Whole electrons as constraints: triplet AsO⁻ as its bond stretches, (8e, 6o)

The bond length is set to r = 1.7, 3.4, 4.3 and 5.4 Å. At each point H is the Coulomb Hamiltonian of 8 electrons in the 6 active orbitals of a ³A₂ CASSCF/cc-pVDZ solution, with 17 inner orbitals (10 a₁, 1 a₂, 3 b₁, 3 b₂) kept full. This finite model is defined by its integrals in double precision, and its lower bounds say nothing about the continuum.

The active orbitals are rotated to diagonalize their Löwdin population on one side of the bond, A (As), assigned to A if that exceeds ½, and made natural within each side. At 5.4 Å, A has orbitals 1, 2 and 3 of these (C2v labels):
1 (b₂): As 4pπ
2 (b₁): As 4pπ
3 (a₁): As 4pσ
4 (b₁): O 2pπ
5 (a₁): O 2pσ
6 (b₂): O 2pπ

E(r) is H's lowest triplet eigenvalue, in millihartree (mEh) from −2309.047 hartree, and the stretching energy is E(5.4 Å) − E(1.7 Å). Do the density-matrix lower bounds share out fractions of an electron, and what does it buy to forbid that?

Energy bounds are rounded outwards (lower ones down, upper ones up). The gaps and percentages that follow come from the printed numbers, and are rounded up where marked ≤.

⟨H⟩ is linear in the one- and two-electron density matrices (the moments), so its minimum under conditions that every state obeys is a lower bound, here certified in interval arithmetic. The minimizing moments are called the optimum. With annihilators a, occupations n = a†a and their total N, ⟨B†B⟩ ≥ 0 for any linear combination B of monomials aa (D), a†a† (Q) or a†a (G). For aaa (T1) or a†aa (T2), the three-electron terms cancel in ⟨B†B + BB†⟩ ≥ 0. With S_z = S = 1, the sum rules are ⟨X(N↑ − 5)⟩ = ⟨X(N↓ − 3)⟩ = ⟨XS₊⟩ = 0 for X = 1 or a†a.

A count K, meaning a sum of occupations with integer coefficients, has integer eigenvalues, so ⟨(K − j)(K − j − 1)⟩ ≥ 0 for every whole j. This cut is linear in the moments. It says that if ⟨K⟩ has the fractional part f, then K's variance is at least f(1 − f), where G only asks for 0.

Full CI gives a numerically exact trial state Ψ, and a stretching energy of 130.867 mEh. Each lower bound below is followed by its gap to the trial energy, as a share of that. N_A counts the active electrons on A, and is listed by its mean and variance (rounded and uncertified). A ! marks a variance that no state could have.
r | E ≤ | N_A in Ψ | E ≥ by DQG | its N_A | E ≥ by DQG+T1+T2 | its N_A
1.7 Å | 0.171 | 3.381, 0.497 | −1.820 (1.5%) | 3.386, 0.478 | −0.086 (0.20%) | 3.380, 0.492
3.4 Å | 126.953 | 3.966, 0.037 | 102.6 (19%) | 3.725, 0.019 ! | 105.0 (17%) | 3.728, 0.016 !
4.3 Å | 130.207 | 3.998, 0.003 | 98.9 (24%) | 3.713, 0.001 ! | 99.8 (23%) | 3.710, 0.001 !
5.4 Å | 131.038 | 4.000, 0.000 | 94.5 (28%) | 3.699, 0.000 ! | 95.1 (27%) | 3.696, 0.000 !
So at 5.4 Å, DQG and DQG+T1+T2 share the charge between the sides as no state or mixture of states could.

At 5.4 Å, Ψ has the leading weights |211211⟩ 1.00 (digits are occupations), and the mean occupations 2.00, 1.00, 1.00, 2.00, 1.00, 1.00. The DQG optimum has 1.44, 1.23, 1.03, 2.00, 1.15, 1.15. Another triplet lies within 1 mEh of Ψ, so a difference in occupations need not be an error. A search over coefficients 0 and ±1 now adds, at first one at a time, cuts that are violated by over 0.001 (n with no arrow counts both spins). Each line describes the optimum under the cuts above it, only the first few are shown, and a sum marked ≈ was taken before rounding. From DQG, each line's cut is the best of up to six tried, except an opening one for N_A.

From DQG, where E ≥ 94.5:
K = N_A = n₁ + n₂ + n₃ has the mean 1.444 + 1.228 + 1.028 ≈ 3.699 and, from its terms' variances and covariances, the variance 0.247 + 0.176 + 0.027 + 2(−0.198 − 0.048 + 0.021) ≈ 0.000, below 0.699×0.301 = 0.210 (in Ψ, 4.000 and 0.000). Imposing ⟨(K − 3)(K − 4)⟩ ≥ 0 gives E ≥ 131.035, with 99.99% of the gap closed.

From DQG+T1+T2, where E ≥ 95.1:
K = N_A = n₁ + n₂ + n₃ has the mean 3.696 and the variance 0.000, below 0.696×0.304 = 0.212 (in Ψ, 4.000 and 0.000). Imposing ⟨(K − 3)(K − 4)⟩ ≥ 0 gives E ≥ 131.036, with 99.99% of the gap closed.

At 3.4 Å, the orbitals are 1 [As 4pπ, b₂], 2 [As 4pπ, b₁], 3 [As 4pσ, a₁], 4 [O 2pπ, b₁], 5 [O 2pσ, a₁] and 6 [O 2pπ, b₂], with the first 3 on A. Ψ has the leading weights |211211⟩ 0.957, |210221⟩ 0.033, |121112⟩ 0.0041, |111212⟩ 0.0021, and the mean occupations 1.99, 1.01, 0.97, 1.99, 1.03, 1.01. The DQG optimum has 1.55, 1.13, 1.04, 1.98, 1.15, 1.14.

From DQG, where E ≥ 102.6:
K = N_A = n₁ + n₂ + n₃ has the mean 1.552 + 1.128 + 1.044 ≈ 3.725 and, from its terms' variances and covariances, the variance 0.251 + 0.115 + 0.080 + 2(−0.151 − 0.099 + 0.037) ≈ 0.019, below 0.725×0.275 = 0.199 (in Ψ, 3.966 and 0.037). Imposing ⟨(K − 3)(K − 4)⟩ ≥ 0 gives E ≥ 123.79, with 87% of the gap closed.
K = n₃ + n₅ has the mean 2.236 and the variance 0.116, below 0.236×0.764 = 0.180 (in Ψ, 2.001 and 0.001). Imposing ⟨(K − 2)(K − 3)⟩ ≥ 0 gives E ≥ 124.05, with 88% of the gap closed so far.
K = n₁ + n₂ + n₃↑ has the mean 3.535 and the variance 0.210, below 0.535×0.465 = 0.249 (in Ψ, 3.650 and 0.230). Imposing ⟨(K − 3)(K − 4)⟩ ≥ 0 gives E ≥ 124.35, with 89% of the gap closed so far.

From DQG+T1+T2, where E ≥ 105.0:
K = N_A = n₁ + n₂ + n₃ has the mean 3.728 and the variance 0.016, below 0.728×0.272 = 0.198 (in Ψ, 3.966 and 0.037). Imposing ⟨(K − 3)(K − 4)⟩ ≥ 0 gives E ≥ 125.300, with 92% of the gap closed.
K = n₁ + n₂ has the mean 2.942 and the variance 0.041, below 0.942×0.058 = 0.055 (in Ψ, 2.998 and 0.004). Imposing ⟨(K − 2)(K − 3)⟩ ≥ 0 gives E ≥ 125.389, with 93% of the gap closed so far.

The lower bounds after up to 24 such cuts each (at most 12 a round), with the share of each gap that the cut for N_A alone closes, and that all of them close (– if the search found none violated by over 0.001, or there was no gap):
r | DQG and cuts | N_A alone | all cuts | DQG+T1+T2 and cuts | N_A alone | all cuts
1.7 Å | −1.820 (1.5%) | – | – | −0.086 (0.20%) | – | –
3.4 Å | 124.37 (2.0%) | 87% (E ≥ 123.79) | 89% | 125.405 (1.2%) | 92% (E ≥ 125.300) | 93%
4.3 Å | 130.062 (0.11%) | 99.5% (E ≥ 130.046) | 99.5% | 130.097 (0.084%) | 99.6% (E ≥ 130.088) | 99.6%
5.4 Å | 131.035 (0.0023%) | 99.99% (E ≥ 131.035) | 99.99% | 131.036 (≤ 0.0016%) | 99.99% (E ≥ 131.036) | 99.99%

At 5.4 Å, DQG with cuts (0.7 s, the whole search included) is tighter than DQG+T1+T2 without (1.8 s). In this orbital space the stretching energy is at least 94.5 − 0.171 = 94.329 mEh by DQG, and at least 131.036 − 0.171 = 130.865 by DQG+T1+T2 and cuts.